Vibrational levels v = 0 to 5 of ⁷⁸Se¹⁸O

The ³Σ⁻ state of ⁷⁸Se¹⁸O, not rotating and with electron spin ignored, is modelled in cm⁻¹ on the whole line by

H = −4.162 d²/dx² + V, V = 47600y² + 200y³ + 4000y⁴ + 3000y⁵ + 1000y⁶, y = 1 − e⁻ˣ < 1.

Here x = 1.9(r − 1.648) for a bond length r in Å, and the reduced mass 14.622 u gives the kinetic coefficient K = 4.162. V was fitted to B3LYP/def2-TZVPP energies from 1.47 to 1.94 Å (rms error 0.3 cm⁻¹ about its unrounded minimum) and made to keep a single well outside that range; the rounded numbers define H.

Enclose the eigenvalues E₀ < … < E₅. Could a single Morse curve have these 6 levels? All claims are about this model, not about experiment.

Bounds, including derived ones and any figure marked "at least", are rounded outwards (lower ones down, upper ones up). Unless stated otherwise, widths and differences come from the printed numbers.

A lower bound on E₅ from a trial function needs one on E₆ first. The Morse curve M = 48000(y + 0.0002)² − 11 lies under V, since V − M ≈ 11 − 19.2y − 400y² + 200y³ + 4000y⁴ + 3000y⁵ + 1000y⁶ is never negative for y ≤ 1 (Sturm's theorem). Its levels, 894.105(v + ½) − 4.162(v + ½)² − 11, are lower bounds by the min–max principle: E₀ ≥ 435.0, E₁ ≥ 1320.7, E₂ ≥ 2198.2, E₃ ≥ 3067.3, E₄ ≥ 3928.1, E₅ ≥ 4780.6 and E₆ ≥ 5624.8.

As trial functions take φ_v = exp(−(106.93 − v)x − 107.4e⁻ˣ) L_v^(213.86 − 2v)(214.8e⁻ˣ), with L a Laguerre polynomial. They are the eigenfunctions of a Morse curve close to 48008(y + 0.000279)², and their mean energies ε and variances σ² are rational. Kato's inequalities, ε − σ²/(β − ε) ≤ E_v ≤ ε + σ²/(ε − α) for E_(v−1) ≤ α < ε < β ≤ E_(v+1), pass each level's best bound so far to its neighbour. Going down, the first step is 4787.82887 − 47.442/(5624.8 − 4787.82887) for E₅. Going up from E₀ ≤ 444.3273, the first step is 1327.31257 + 14.496/882.98527 for E₁.

v | ε | σ² | lower | upper
0 | 444.32727 | 6.659 | 444.3197 | 444.3273
1 | 1327.31257 | 14.496 | 1327.2960 | 1327.3290
2 | 2203.12042 | 19.937 | 2203.0974 | 2203.1432
3 | 3071.78645 | 20.542 | 3071.7626 | 3071.8102
4 | 3933.34494 | 23.728 | 3933.3171 | 3933.3725
5 | 4787.82887 | 47.442 | 4787.7721 | 4787.8844

Lehmann's method uses all functions at once: if (H − λ)(H − 5624.8) is negative on a j-dimensional space, at least j levels lie between λ and 5624.8, and as at most 6 lie below that, E_(6−j) > λ. Take exp(−(101.93 + k)x − 107.4e⁻ˣ) for k = 0, …, N − 1, which span φ₀ to φ₅ at N = 6. With Ritz values from above, the widths, in parts per million of the fundamental (883.0 cm⁻¹), are as follows. The first row is the table above, and the others are taken before rounding. Only the first row's time includes optimizing the exponents.

functions | E₀ | E₁ | E₂ | E₃ | E₄ | E₅ | time
one each | 8.6 | 37 | 52 | 54 | 63 | 130 | 600 ms
N = 6 | <0.001 | 0.034 | 0.26 | 4.4 | 12 | 58 | 7 ms
N = 10 | <0.001 | <0.001 | <0.001 | <0.001 | 0.0015 | 4.2 | 10 ms
N = 14 | <0.001 | <0.001 | <0.001 | <0.001 | <0.001 | <0.001 | 10 ms

For v = 3, ε is provably below E_v (by 0.0019), so the mean alone would have been a false upper bound. The best of these enclosures for ⁷⁸Se¹⁸O, rounded outwards, are:

v | E_v | E_v − 2E_(v−1) + E_(v−2)
0 | [444.32179, 444.32180] | –
1 | [1327.30733, 1327.30734] | –
2 | [2203.11942, 2203.11943] | [−7.17347, −7.17343]
3 | [3071.78830, 3071.78831] | [−7.14323, −7.14319]
4 | [3933.34229, 3933.34230] | [−7.11491, −7.11487]
5 | [4787.80785, 4787.80786] | [−7.08845, −7.08841]

A Morse spectrum has equal second differences, so these levels are not one. Extrapolating it from the lowest three gives 10E₂ − 15E₁ + 6E₀ for v = 5. That lies in [4787.51484, 4787.51515], and is too low by at least 0.29 cm⁻¹.

Gaps and ratios use the printed bounds unless stated. Intermediate decimals and uncertified values are each rounded from full precision.